Weighted clusters for the spin-1/2 Heisenberg model on a partly bond-decorated Union Jack lattice, J = (1, 1, 1)

Spins 1/2 sit on the infinite Union Jack lattice with an extra site on each bond of one kind. Its 2D cell has six sites (A, B, C1 to C4), and A(1,0) is A shifted by (1,0) cells. Each cell's ten bonds form three symmetry classes:
class 1, J₁ = 1: A–A(1,0), A–A(0,1) (original bonds, making a connected net)
class 2, J₂ = 1: A–C1, A–C2, A–C3, A–C4(1,−1) (making four-arm stars)
class 3, J₃ = 1: B–C1, B–C2(0,1), B–C3(−1,0), B–C4 (making four-arm stars)
H = Σ J Sᵢ·Sⱼ counts each bond once, with ħ = 1. Bound the ground-state energy per site, e.

Bounds are rounded outwards (lower ones down, upper ones up). Unless stated otherwise, gaps and percentages come from the printed numbers.

Let c₁, c₂, c₃ be the means of ⟨S·S⟩ over each class. Then e = (1/3)c₁ + (2/3)c₂ + (2/3)c₃. Adding angular momenta shows 4c₂ ≥ −3/2 on a four-arm star (A, C1, C2, C3, C4(1,−1)), 4c₃ ≥ −3/2 on a four-arm star (B, C1, C4, C2(0,1), C3(−1,0)) and 4c₁ + 4c₂ ≥ −5/2 on an eight-arm star. Multiplying by 1/12, 1/6 and 1/12 and summing gives e ≥ −0.5834.

Any state bounds e from above. These repeat a unit along the given cell vectors, perhaps with commuting or disjoint gates on top, so that interval arithmetic can evaluate them on the infinite lattice.
optimized unit | repeated by | e ≤
twelve unentangled spins | (1,1) (1,−1) | −0.3370
twelve spins with 20 commuting gates exp(−iθSᶻSᶻ), one a bond, in local axes | (1,1) (1,−1) | −0.4487
one 12-site cluster | (1,1) (1,−1) | −0.4297
one 16-site and one 8-site cluster joined by five 4-site gates | (2,−2) (1,1) | −0.4580

For Anderson's cluster bound, spread one cell's total couplings, 2 for c₁, 4 for c₂ and 4 for c₃, over the matching terms in a cluster, to make an operator W. Averaged over its symmetry copies, ⟨W⟩ = 6e in the ground state, so e ≥ λ/6 for its lowest eigenvalue λ. The weights can be tuned, and other terms added with weights that cancel over equivalent places, since neither changes that average. These are six of 49 clusters tried with tuned weights, each the best trade-off of bound and simplicity in its size range, except V, picked as a weaker contrast:
I, C1 with its two neighbours and four further sites: C1, A, B, C2(0,1), C3(−1,0), A(−1,0), A(0,1)
II, C1 with its two neighbours and six further sites: C1, A, B, C2(0,1), C3(−1,0), A(−1,0), A(0,1), C2, C3
III, C1 with its two neighbours and eight further sites: C1, A, B, C4, C4(1,−1), C2(0,1), C3(−1,0), A(−1,0), A(0,1), C2, C3
IV, C1 with its two neighbours and ten further sites: C1, A, B, C4, C4(1,−1), C2(0,1), C3(−1,0), A(−1,0), A(0,1), C2, C3, A(1,0), A(0,−1)
V, A with its eight neighbours and four further sites: A, C1, C2, C3, C4(1,−1), A(1,0), A(−1,0), A(0,1), A(0,−1), B, B(1,0), B(0,−1), B(1,−1)
VI, a class-1 bond with eight of its 14 neighbours and six further sites: A, A(1,0), C3, C1(1,0), C2(1,0), C4(1,−1), B(1,0), B(1,−1), A(0,1), A(0,−1), A(1,1), A(1,−1), C3(0,−1), C4(1,0), C1(1,−1), C2(1,1)

The table has certified lower bounds on e, with the number of free weights in brackets. The gap is from a row's best bound to the best trial state's energy, relative to that energy's magnitude, 0.4580.
cluster | sites | bonds by class | equal weights | tuned weights | added pair terms | added four-site terms | gap | seconds
I | 7 | 2+3+3 | −0.6230 | −0.6101 (2) | −0.6087 (4) | −0.6073 (10) | 33% | <0.1
II | 9 | 2+5+3 | −0.6002 | −0.5658 (3) | −0.5481 (6) | −0.5435 (13) | 19% | 0.2
III | 11 | 2+6+4 | −0.5694 | −0.5346 (5) | −0.5072 (15) | −0.5041 (86) | 10% | 9
IV | 13 | 4+6+4 | −0.5732 | −0.5254 (6) | −0.4893 (22) | not run | 6.8% | 3
V | 13 | 4+4+4 | −0.7014 | none free | −0.6397 (1) | none free | 40% | 0.4
VI | 16 | 7+8+8 | −0.5800 | −0.5378 (4) | −0.5333 (11) | not run | 16% | 21
On IV, tuned weights close 41% of the gap from −0.5732 and added pair terms 31%. The 11 sites of III beat the 13 of V by 0.1356.

Number the sites of IV from 1 to 13. Each row's terms share its weight evenly.
for | terms | equal weight | mean in a ground state of that W | tuned weight
c₁ | 2–8, 2–9 | 1 | −0.095 | 1.37
c₁ | 2–12, 2–13 | 1 | −0.300 | 0.63
c₂ | 1–2 | 2/3 | −0.221 | 1.27
c₂ | 2–5 | 2/3 | −0.354 | 0.68
c₂ | 2–10, 2–11 | 4/3 | −0.354 | 1.36
c₂ | 6–9, 7–8 | 4/3 | −0.652 | 0.69
c₃ | 1–3 | 1 | −0.328 | 1.33
c₃ | 3–4 | 1 | −0.500 | 0.76
c₃ | 3–6, 3–7 | 2 | −0.245 | 1.91
Equal weights let c₂ be −0.652 on 6–9 but −0.221 on the equivalent 1–2. Tuning gives these two terms the weights 0.35 and 1.3, and both means become −0.324 in a mixture of the tuned W's lowest states. For total Sᶻ = 1/2, 3/2, 5/2, 7/2, 9/2, W's lowest levels are −3.1526, −3.1526, −3.1526, −3.1517, −3.0258, and no other sector goes below the least of them. With these rounded weights, interval Cholesky factorization proves W ≥ −3.1526, so e ≥ −0.5255. The table's −0.5254 comes from a separate certificate, with the weights tuned to seven decimals.

That optimum still tells apart operators that the lattice makes equivalent. Added terms equalize the sets (a), (b) and (c) in turn, each the best of up to four tried, using seven of the 16 further free weights.
set | added terms | mean just before its turn | weight
(a) | S·S on 1–8, 1–9 | 0.062 | 0.13
(a) | S·S on 2–6, 2–7 | 0.020 | −0.87
(a) | S·S on 4–8, 4–9 | −0.091 | −0.26
(a) | S·S on 5–12, 5–13 | 0.246 | 0.31
(a) | S·S on 8–10, 9–11 | 0.184 | 0.37
(a) | S·S on 10–13, 11–12 | 0.246 | 0.32
(b) | S·S on 2–4 | −0.145 | 0.19
(b) | S·S on 6–8, 7–9 | −0.233 | −0.19
(c) | S·S on 1–10, 1–11 | 0.209 | −0.29
(c) | S·S on 5–10, 5–11 | 0.246 | 0.29
The nine earlier weights are now 0.93, 1.07, 1.19, 0.82, 1.67, 0.32, 1.21, 0.86, 1.93. With this rounding, W ≥ −2.9624, so e ≥ −0.4938, a gain of 0.0317. With unrounded weights, the three steps bring 91%, 5% and 4% of the gain. The table's −0.4893 comes from a separate certificate, with all 22 free weights tuned to seven decimals.

The best lower bound is the table's entry for IV with added pair terms, whose certificate isn't printed. So −0.4893 ≤ e ≤ −0.4580, which is 0.1210 to 0.1523 below the unentangled state's −0.3370.
uncertified mean | optimum of cluster IV | best trial state | difference × coefficient in e
c₁ | −0.1856 | −0.1272 | 0.0195
c₂ | −0.3020 | −0.2966 | 0.0036
c₃ | −0.3391 | −0.3269 | 0.0081
The last column adds up to 0.0312, which differs from cluster IV's gap of 0.0313 owing to rounding.

Retuning cluster IV, without added terms, at other values of J₂ gives these bounds, beside its uncertified means:
J₂ | e ≥ | c₁ | c₂ | c₃
0.25 | −0.3916 | −0.35 | −0.18 | −0.37
0.5 | −0.4274 | −0.32 | −0.25 | −0.36
0.75 | −0.4733 | −0.27 | −0.30 | −0.35
1.25 | −0.5807 | −0.21 | −0.34 | −0.34
1.5 | −0.6378 | −0.20 | −0.35 | −0.34
2 | −0.7550 | −0.17 | −0.36 | −0.33
Used as a trial state at another J₂, the original ground state has energy e + ((2/3)c₂)(J₂ − 1), which can't be below that row's bound. Since e ≤ −0.4580, J₂ = 2 gives c₂ ≥ (−0.7550 + 0.4580)/(2/3) ≥ −0.446 and J₂ = 0.25 gives c₂ ≤ (−0.3916 + 0.4580)/(−0.5) ≤ −0.132.